A particle in a hexomino

· A · ·
B C D E
F · · ·

A to F are unit squares. Bound the lowest eigenvalue λ of the continuum −∇² in the lettered region, with ψ = 0 on its walls. Which shared edges matter most to the lower bound?

Bounds are rounded outwards (lower ones down, upper ones up). Gaps, losses and percentages come from the printed bounds.

Enlarging the region lowers λ, so the enclosing 4×3 box gives λ ≥ π²(1/16 + 1/9) ≥ 1.713. Rounding it into a disc of the same area 6 also lowers it (Faber–Krahn), so λ ≥ 2.4048²π/6 ≥ 3.028. Along a wall-to-wall chord of length ℓ, the kinetic energy is at least π²/ℓ² per unit probability. Summed over the axis-parallel chords through a point, 1/ℓ² is 1/16 + 1/4 = 5/16 in B and C; 1/16 + 1 = 17/16 in D and E; 1/4 + 1 = 5/4 in A and F. So λ ≥ 5π²/16 ≥ 3.084.

The inscribed 4×1 rectangle BCDE gives λ ≤ 17π²/16 ≤ 10.49. A better trial state mixes the normalized ground states of three rectangles, each extended by zero: u₁ on BCDE (4×1, level 10.49), u₂ on AC (1×2, level 12.34) and u₃ on BF (1×2, level 12.34). Where they overlap, (∫uᵢuⱼ, ∫∇uᵢ·∇uⱼ) is (0.347, 1.08) for u₁u₂; (0.144, 0.445) for u₁u₃. These are rounded to the safe side, and ψ = 10u₁ + 6u₂ + 3u₃ has ∫ψ² ≥ 195.28 and ∫|∇ψ|² ≤ 1760.6, so λ ≤ 9.016.

Hersch's method gives each shared edge its own number p, and adds p∫ψ² over that edge to the energy on one side and −p∫ψ² on the other, which changes nothing in total. Each square then separates into intervals with these Robin coefficients at their ends (∞ at walls), and λ is at least the lowest square's level. The table gives each interval's two coefficients and its ground state, with rounded constants and coordinates measured within the square, and adds up the exact levels, each rounded down.

square | x ends: ground state | y ends: ground state | level ≥
A | (∞, ∞): sin(πx) | (−1.9, ∞): sinh(1.80(1−y)) | 9.86 − 3.24 = 6.62
B | (∞, −0.4): sin(1.26x) | (1.9, ∞): sin(2.27(1−y)) | 1.59 + 5.14 = 6.73
C | (0.4, 1.8): cos(1.26x − 0.31) | (∞, 1.9): sin(2.27y) | 1.59 + 5.14 = 6.73
D | (−1.8, 1.9): sinh(1.80(1−x) + 1.8) | (∞, ∞): sin(πy) | −3.24 + 9.86 = 6.62
E | (−1.9, ∞): sinh(1.80(1−x)) | (∞, ∞): sin(πy) | −3.24 + 9.86 = 6.62
F | (∞, ∞): sin(πx) | (∞, −1.9): sinh(1.80y) | 9.86 − 3.24 = 6.62

Hence λ ≥ 6.62, set by A, D, E and F. Subdividing tightens this. Each row below uses the optimal p on its grid for the lower bound, and Rayleigh–Ritz with piecewise biquadratic functions for the upper one. Graded parts grow as 1:3:5:… from both ends.

parts per side | numbers p | functions | lower | upper | gap/upper | time
1 | 5 | 11 | 6.71 | 7.99 | 16% | 6 ms
2 equal | 34 | 69 | 7.05 | 7.86 | 10% | 8 ms
4 equal | 164 | 329 | 7.39 | 7.78 | 5.0% | 20 ms
8 equal | 712 | 1425 | 7.57 | 7.75 | 2.3% | 60 ms
8 graded | 712 | 1425 | 7.651 | 7.734 | 1.1% | 70 ms
16 graded | 2960 | 5921 | 7.706 | 7.731 | 0.32% | 0.3 s

The certificate's 6.62 closes 76% of the gap between the chords' 3.084 and the upper bound 7.731.

The undivided squares give 6.718 with optimal p. Here one edge at a time is held at p = 0, a plain Neumann cut, and the others are re-optimized.

edge | size of its best p | λ ≥ | loss
A–C | 1.88 | 4.973 | 1.745
B–F | 1.88 | 5.759 | 0.959
C–D | 1.78 | 5.915 | 0.803
B–C | 0.40 | 6.332 | 0.386
D–E | 1.88 | 6.695 | 0.023